A lower bound from overlapping impurity models for a hexagonal bipyramid in the attractive Hubbard model

The eight sites have one orbital each, and the 18 bonds are 1–2–…–7, 1–6, 1–7, 1–8, 2–7, 2–8, 3–7, 3–8, 4–7, 4–8, 5–7, 5–8 and 6–8. The Hamiltonian is H = −t Σ hᵢⱼ + U Σ nᵢ↑nᵢ↓, where hᵢⱼ = Σσ (c†ᵢσ cⱼσ + h.c.) hops along a bond. Here t = 1 and U = −2, so energies are in units of t.

We bound E₀, the lowest energy of this finite lattice model with four electrons, by writing H as small impurity models plus free electrons.

Bounds are rounded outwards (lower ones down, upper ones up, after a tiny safety margin that can shift even round values). Gaps and their percentages come from the printed numbers.

The one-electron levels are −4.606, −1 (twice), 0, 1 (twice), 2 and 2.606, so four free electrons leave an open shell, with two in the two orbitals at −1. The best determinant found gives −12.472 and a Lanczos vector of spin 0 over 784 determinants gives E₀ ≤ −12.829. The difference, 0.357, serves as the correlation energy.

Let P be the spin-summed density matrix of free electrons at a temperature τ. For τ = 0.1, the best of seven tried for single sites, the chemical potential is −1.00 and the occupations, each rounded from its full value, are over 1.99, 1.00 (×2) and under 0.01 (×5). In P, site i is tied to just one other orbital, its bath fᵢ ∝ Σ Pᵢⱼcⱼ over j ≠ i. Since −2n↑n↓ = −(n − 1)² − (n − 1), we take from H, for each site, the two-orbital piece −(nᵢ − 1)² − vΣσ(c†ᵢσfᵢσ + h.c.) + a(nᵢ − 1) + b(Σσ f†ᵢσfᵢσ − 1), with fᵢ normalized. What remains has no interaction, and the lowest energies of all the parts add up to a lower bound, although the fᵢ overlap. A piece's lowest energy is taken over all electron numbers. Below, fᵢ is row i of 100P, rounded and without its smallest entries, for the first of the equivalent sites; v, a and b are tuned; and the slack is the piece's mean in the symmetry-averaged trial state less its bound.

sites | fᵢ ∝ | v | a | b | energy ≥ | slack
1, 2, 3, 4, 5, 6 | 38c₂ + 38c₆ + 28c₇ + 28c₈ − 12c₄ + 5c₃ + 5c₅ | 0.4 | 0.29 | 0.18 | −1.4701 | 0.099
7, 8 | 36c₈ + 28c₁ + 28c₂ + 28c₃ + 28c₄ + 28c₅ + 28c₆ | 1.06 | 0.09 | −1.09 | −3.1073 | 0.030

The 8 pieces add up to at least −15.0352. H's one-body matrix less theirs has eigenvalues e = −0.840 (three times), −0.839, −0.052 (twice), 0.964 and 1.681, and the remainder is Σ e(n − 1) over those orbitals, plus (U/2)(4 − 8) = 4. With 4 electrons Σ e(n − 1) is at least −2.542, so E₀ ≥ 4 − 2.542 − 15.0352 = −13.5772. The 8 pieces' slacks add up to 0.654, which is 87% of the 0.7482 between this and the upper bound.

With P unrounded, τ sets how far the baths reach. A piece can also be a bond with its baths (orthogonalized to it and each other), any one-body terms and tuned shares of U. Each bound is found and verified in about 0.07 s for sites and 0.2 s for bonds, and gaps are shares of the correlation energy.

τ | neighbours' share of Σ Pᵢⱼ², i ≠ j | E₀ ≥ from 8 sites | gap | E₀ ≥ from 18 bonds | gap
0.1 | 91% | −13.531 | 197% | −12.967 | 39%
0.2 | 91% | −13.537 | 198% | −12.966 | 38%
0.3 | 92% | −13.570 | 208% | −12.967 | 39%
0.5 | 94% | −13.690 | 241% | −13.011 | 51%
0.7 | 95% | −13.776 | 265% | −13.038 | 59%
1 | 95% | −13.852 | 287% | −13.045 | 61%
2 | 97% | −13.891 | 297% | −13.087 | 72%

At τ = 0.2, the 42 connected triples with their baths (up to six orbitals, 20 s) give E₀ ≥ −12.883, a gap of 15%. Without baths, the bounds and gaps are −15.212 (668%) for sites, −14.659 (513%) for bonds, −13.758 (260%) for triples and −13.617 (221%) for connected sets of four. At best, −12.883 ≤ E₀ ≤ −12.829. At other U, the best of those temperatures give:

U | best determinant | E₀ ≤ | τ | E₀ ≥ from sites | gap | τ | E₀ ≥ from bonds | gap
−0.5 | −11.5126 | −11.5670 | 0.1 | −11.7842 | 399% | 0.1 | −11.5772 | 19%
−1 | −11.822 | −11.955 | 0.1 | −12.362 | 306% | 0.2 | −11.993 | 29%
−4 | −13.979 | −14.945 | 0.1 | −15.975 | 107% | 1 | −15.362 | 43%
−8 | −19.359 | −20.436 | 0.5 | −22.027 | 148% | 2 | −21.103 | 62%